Glauber dynamics of a lattice gas on the body-centred cubic lattice

Every site of the body-centred cubic lattice (each site has 8 neighbours) has a particle (●) or none (○). A configuration's weight has a factor 1/3 per bond with both ends occupied and 1/4 per particle. At rate 1 each site is redrawn given the rest. Bound the generator's least nonzero decay rate Δ, for all large periodic systems whose sides are multiples of 6 cells.

All bounds and ranges are rounded outwards (lower limits down, upper ones up). The percentage width comes from the printed bounds.

Dobrushin's bound. A one-site difference between two coupled copies heals at rate 1. It spreads to a neighbour no faster than its influence, the total variation by which it changes that neighbour's law. So Δ ≥ 1 − Σ influence. Throughout, outside neighbours are treated as independent, even if shared or adjacent, which only adds cases. A site's law, as one neighbour (the partner) changes, with one row for each value of its odds:
other neighbours | odds ●:○ without the partner | P(●) if the partner is ●, ○ | influence (decimals rounded up)
●●●●●●● | 1:8748 | 1/26245, 1/8749 | 0.000077
●●●●●●○ | 1:2916 | 1/8749, 1/2917 | 0.00023
●●●●●○○ | 1:972 | 1/2917, 1/973 | 0.00069
●●●●○○○ | 1:324 | 1/973, 1/325 | 0.0021
●●●○○○○ | 1:108 | 1/325, 1/109 | 216/35425
●●○○○○○ | 1:36 | 1/109, 1/37 | 72/4033
●○○○○○○ | 1:12 | 1/37, 1/13 | 24/481
○○○○○○○ | 1:4 | 1/13, 1/5 | 8/65
Here 1 − (8·8/65) gives Δ ≥ 1/65.

Pairs. Minus the generator is a sum H of projectors hₓ = 1 − (conditional average over site x), which commute unless adjacent, so H² ≥ H + Σ{h,h′} over bonds. Also {h,h′} ≥ −c(h + h′), with c the two sites' maximal correlation given the rest. The largest distinct values:
their odds without each other | joint weights | c²
1:4, 1:4 | [[1,12], [12,48]] | 96²/(13·60·13·60) = 64/4225
So the largest c equals the largest influence, and this gains nothing on Dobrushin.

The coefficient of h may depend on the other sites, which h leaves alone. An exact check shows {h,h′} + ah + a′h′ ≥ 0 with these a, listed by the site's odds without its partner, for partner ●, ○:
1:8748 → −0.096, 5.54; 1:2916 → −0.775, 2.369; 1:972 → −0.746, 0.17; 1:324 → 0.039, 0.003; 1:108 → 0.183, 0.006; 1:36 → 0.237, 0.016; 1:12 → 0.322, 0.042; 1:4 → 0.445, 0.093
Over its bonds, a site's a add up, for example, to −8·0.096 = −0.768 amid ●●●●●●●●; 5.54 − 7·0.775 = 0.115 amid ●●●●●●●○; 2·2.369 − 6·0.746 = 0.262 amid ●●●●●●○○; 5·0.006 + 3·0.237 = 0.741 amid ●●●○○○○○; 6·0.016 + 2·0.322 = 0.74 amid ●●○○○○○○; 7·0.042 + 0.445 = 0.739 amid ●○○○○○○○; 8·0.093 = 0.744 amid ○○○○○○○○. The largest possible sum is 0.744, so Δ ≥ 0.256.

Clusters. A semidefinite program shares the products in H² among the bonds and the connected sets of k sites, so that each set's Σb{h,h′} + Σah is ≥ 0 for every boundary. Then Δ ≥ 1 − Σa, summed over the sets that contain a site.
k | shapes | boundary cases | Δ ≥ (each a constant) | Δ ≥ (each a depends on the neighbours) | unknowns in the latter | seconds
2 | 1 | 36 | 0.0153 | 0.262 | 16 | 0.05
3 | 1 | 288 | 0.0717 | 0.285 | 55 | 0.5
4 | 3 | 2758 | 0.123 | 0.299 | 129 | 46
Without the positive products of non-neighbours, k = 4 gives 0.275.

Upper bound. Δ ≤ ⟨H²⟩/⟨H⟩ for any test function. Take Σεₓuₓ, with u = 1, 0 on ●, ○ and ε alternating in sign. With dₓ = hₓuₓ, the ratio is 1 + 2Σ_bonds Re(ε*ε′)⟨dd′⟩/Σ_sites |ε|²⟨d²⟩. Each average lies between its extremes over all boundary conditions of a surrounding patch:
patch | ⟨d²⟩ | ⟨dd′⟩ | Δ ≤
16 sites (0.1 s) | 0.063 to 0.159 | 0.0042 to 0.0176 | 0.789
20 sites (2 s) | 0.063 to 0.154 | 0.0042 to 0.0174 | 0.782
Per cell, the last is 1 + (−8·0.0042)/(0.154). So 0.299 ≤ Δ ≤ 0.782, a width of 62% of the upper bound.